The magnetization curve of a spin-(½, 1, ½) Heisenberg strip with three sites, one triangle and one square per cell

Each cell n ∈ ℤ has spins aₙ, bₙ and cₙ of lengths ½, 1 and ½ (ħ = 1), and

H = H₀ − h Sᶻ_total, with H₀ = Σₙ [aₙ·bₙ + aₙ·cₙ + cₙ·aₙ₊₁ + 2 aₙ·aₙ₊₁ + bₙ·bₙ₊₁].

Bound M, the ground state's Sᶻ per cell, for h ≥ 0.

Bounds on energies, M and h are rounded outwards (lower ones down, upper ones up). Widths come from the printed bounds.

Let e(h) be the ground-state energy per cell. At h = 4, the translates of

K = 0.5 a₁·b₁ + 0.5 a₂·b₂ + a₁·c₁ + c₁·a₂ + 2 a₁·a₂ + b₁·b₂ − 2 aᶻ₁ − 2 aᶻ₂ − 2 bᶻ₁ − 2 bᶻ₂ − 4 cᶻ₁

add up to H. The lowest sectors of K begin at −5.696 for total Sᶻ = ½ (18 states), −6.66804 for 3/2 (12), −6.640 for 5/2 (5) and −5.5 for 7/2 (1). So e(4) ≥ −6.669.

Below, L ≤ e comes in the same way from clusters of up to ten spins, with optimized weights. These are separate certificates, which are not printed, and L(4) = −6.366 improves on the bound from K. A matrix-product state with ⟨H₀⟩ ≤ ε and magnetization m (both rounded safely) gives e ≤ U = ε − hm, rounded up. Reversing all spins shows that M ≥ 0 for h > 0. A ground state at h is a trial state at h′, so (h′ − h)M ≤ U(h) − L(h′), and the best h′ on each side gives the last column. A cluster certificate proves M = 2 for h > 6.281.

h | ε | m | U | L | proved M
0 | −2.7534 | 0.0003 | −2.7534 | −2.933 | within ±0.70
0.5 | −2.735 | 0.52 | −2.995 | −3.16 | 0.12 to 0.81
1 | −2.6629 | 0.6136 | −3.2765 | −3.453 | 0.34 to 0.90
1.5 | −2.5115 | 0.7343 | −3.6129 | −3.798 | 0.45 to 1.02
2 | −2.286 | 0.863 | −4.012 | −4.201 | 0.56 to 1.15
2.5 | −1.9884 | 0.9953 | −4.4766 | −4.626 | 0.68 to 1.26
3 | −1.6202 | 1.1291 | −5.0075 | −5.156 | 0.80 to 1.36
3.5 | −1.1838 | 1.2634 | −5.6057 | −5.727 | 0.97 to 1.48
4 | −0.679 | 1.398 | −6.271 | −6.366 | 1.11 to 1.59
4.5 | −0.1173 | 1.5303 | −7.0036 | −7.083 | 1.27 to 1.70
5 | 0.4057 | 1.6406 | −7.7973 | −7.853 | 1.43 to 1.78
5.5 | 0.8766 | 1.7304 | −8.6406 | −8.703 | 1.57 to 1.86
6 | 1.4951 | 1.8376 | −9.5305 | −9.573 | 1.67 to 1.94
6.5 | 2.5 | 2 | −10.5 | −10.5 | 2

The trial magnetization rises at every step of this grid until it saturates.

At h = 3, the rows 2 and 4 give (−4.201 + 5.0075)/1 ≤ M ≤ (−5.0075 + 6.366)/1. That interval depends on the cluster (a run of sites in the order a₁, b₁, c₁, a₂, …) as follows.

best of up to three clusters of each length, by the sum of both L | L(2) | L(4) | M(3) | width, as a part of saturation | time
a₁…b₂ | −4.698 | −6.669 | 0.30 to 1.67 | 69% | 0.07 s
a₁…c₂ | −4.698 | −6.669 | 0.30 to 1.67 | 69% | 0.2 s
a₁…a₃ | −4.415 | −6.484 | 0.59 to 1.48 | 45% | 0.3 s
a₁…b₃ | −4.216 | −6.435 | 0.79 to 1.43 | 32% | 0.5 s
a₁…c₃ | −4.216 | −6.435 | 0.79 to 1.43 | 32% | 1 s
first table (up to 10 spins) | −4.201 | −6.366 | 0.80 to 1.36 | 28% | 4 s

The rounded table can't prove an exactly flat plateau, but it limits how wide one can be. A state of magnetization M has ⟨H₀⟩ ≥ L + hM for every row of the first table. To be a ground state it must lie at or below every trial energy, which is possible only between the fields listed here for chosen values of M.

M | ⟨H₀⟩ ≥ | lowest h | highest h
0 | −2.933 | 0 | (−2.735 + 2.933)/0.52 ≤ 0.39
1 | −2.126 | (−2.126 + 2.5115)/(1 − 0.7343) ≥ 1.45 | (−1.1838 + 2.126)/(1.2634 − 1) ≤ 3.58